Four spin-½ electrons on Haldane's sphere at 2l = 7 with Coulomb repulsion in graphene's n = 1 level, total spin 0

N = 4 spin-½ electrons share the 8 orbitals of one Landau level on a sphere, a finite shell with l = 7/2. That is the value 2l = (5/2) N − 3 of Halperin's singlet ν = 2/5 state. With n_m the number of pairs of angular momentum 2l − m (spin triplets for odd m, singlets otherwise), and Haldane's pseudopotentials V_m as coefficients,
H = 0.8763 n₀ + 0.6525 n₁ + 0.524 n₂ + 0.4222 n₃ + 0.3778 n₄ + 0.353 n₅ + 0.339 n₆ + 0.3327 n₇.
These are the rounded values for 1/r (in units of e²/εℓ) in graphene's n = 1 level (equal parts of n = 0 and n = 1), with r the chord in magnetic lengths ℓ and radius √3. There is no neutralizing background. Bound the lowest energy E with total spin S = 0.

Bounds are rounded outwards (lower ones down, upper ones up), and the certificate's constant down. Gaps come from the printed numbers.

The 8 numbers n_m ≥ 0 sum to 6, of which S(S + 1)/2 + 3N(N − 2)/8 = 3 are triplets. Spread evenly over the pair states they give 3.422, the mean energy of all 336 states with S = S_z = 0. The best S = 0 vector in 72 occupation states (20 ms) gives E ≤ 2.692. Gaps to the upper bound are given as shares of the 0.730 gained below that mean.

Minimizing ⟨H⟩ over mean n_m, under conditions that every state obeys, bounds E from below. The rank-k density multipole has the square G_k = 4 + 2 Σ R_k(m) n_m ≥ 0, where the 6j symbol in R_k(m) = 8(−1)^m{7/2 7/2 7−m; 7/2 7/2 k} makes it a polynomial in x = (7 − m)(8 − m)/31.5 − 1: R₁ = x, R₂ = (63 x² + 2 x − 21)/40. The spin density gives G′_k = 12 + 2 (Σ_triplet − 3 Σ_singlet) R_k n_m ≥ 0.
With G₁ alone, the minimum 2.643 has n₂ = 5/3, n₃ = 3 and n₄ = 4/3, where R₁ ≈ −0.048, −0.365, −0.619 and G₁ = 0.
Each row gives the bound, and the multipole that its minimum violates most (relative to its constant term), both from unrounded n_m.
conditions | E ≥ | gap | worst multipole | time
G_k, k ≤ 1 | 2.643 | 6.7% | all ≥ 0 | <1 ms
all G_k, G′_k | 2.643 | 6.7% | all ≥ 0 | 2 ms
Onsager's choice, subtracting the potential's own multipole expansion, gives 2.571 (gap 17%).

A rounded certificate for the full linear program subtracts
0.128 G₁ − 0.021 (triplets − 3)
from H, leaving the constant −0.5750 and pair energies ≥ 0.5361. So E ≥ 6·0.5361 − 0.5750 ≥ 2.641. The best trial state's excess of 0.051 over that sits, by unrounded values, in n₅ (40%), n₁ (31%), n₇ (16%) and n₆ (10%), with the other 3% in smaller terms. The unrounded certificate, which isn't printed, proves the stronger 2.643.

For cubic O, O†O + OO† has no three-body part, so it constrains the n_m too. Its positivity for O = a†a†a† (T1: 16 blocks up to 3×3, 30 ms) leaves the bound as it is. Adding O = a†a†a (T2: 21 blocks up to 8×8, 90 ms) gives 2.665 (gap 3.7%). In all, 2.665 ≤ E ≤ 2.692, with the lower bound from the run with T2, whose own certificate isn't printed.

The mean n_m at each optimum, and the structure factor from all the unrounded n_m (uncertified):
m | x | spread evenly | linear program | + T1, T2 | best trial
0 | 0.78 | 1.25 | 0 | 0.00 | 0.001
1 | 0.33 | 1.39 | 0 | 0.04 | 0.29
2 | −0.05 | 0.92 | 1.67 | 1.94 | 1.83
3 | −0.37 | 0.96 | 3.00 | 2.70 | 2.16
4 | −0.62 | 0.58 | 1.33 | 0.86 | 1.05
5 | −0.81 | 0.54 | 0 | 0.26 | 0.44
6 | −0.94 | 0.25 | 0 | 0.20 | 0.12
7 | −1.00 | 0.11 | 0 | 0.00 | 0.11
G_k/4 for k = 1, …, 7, linear program: 0, 0.10, 1.91, 1.25, 0.62, 0.95, 1.05.
+ T1, T2: 0.00, 0.20, 1.67, 1.38, 0.80, 0.81, 1.03.
Best trial: 0.00, 0.34, 1.50, 1.25, 0.88, 0.98, 0.94.

The same conditions, spin by spin:
S | E ≥ | E ≤
0 | 2.665 | 2.692
1 | 2.659 | 2.711
2 | 2.668 | 2.737
No spin is excluded for the ground state. A Zeeman term −B S_z forces S = 2 when B > 0.078.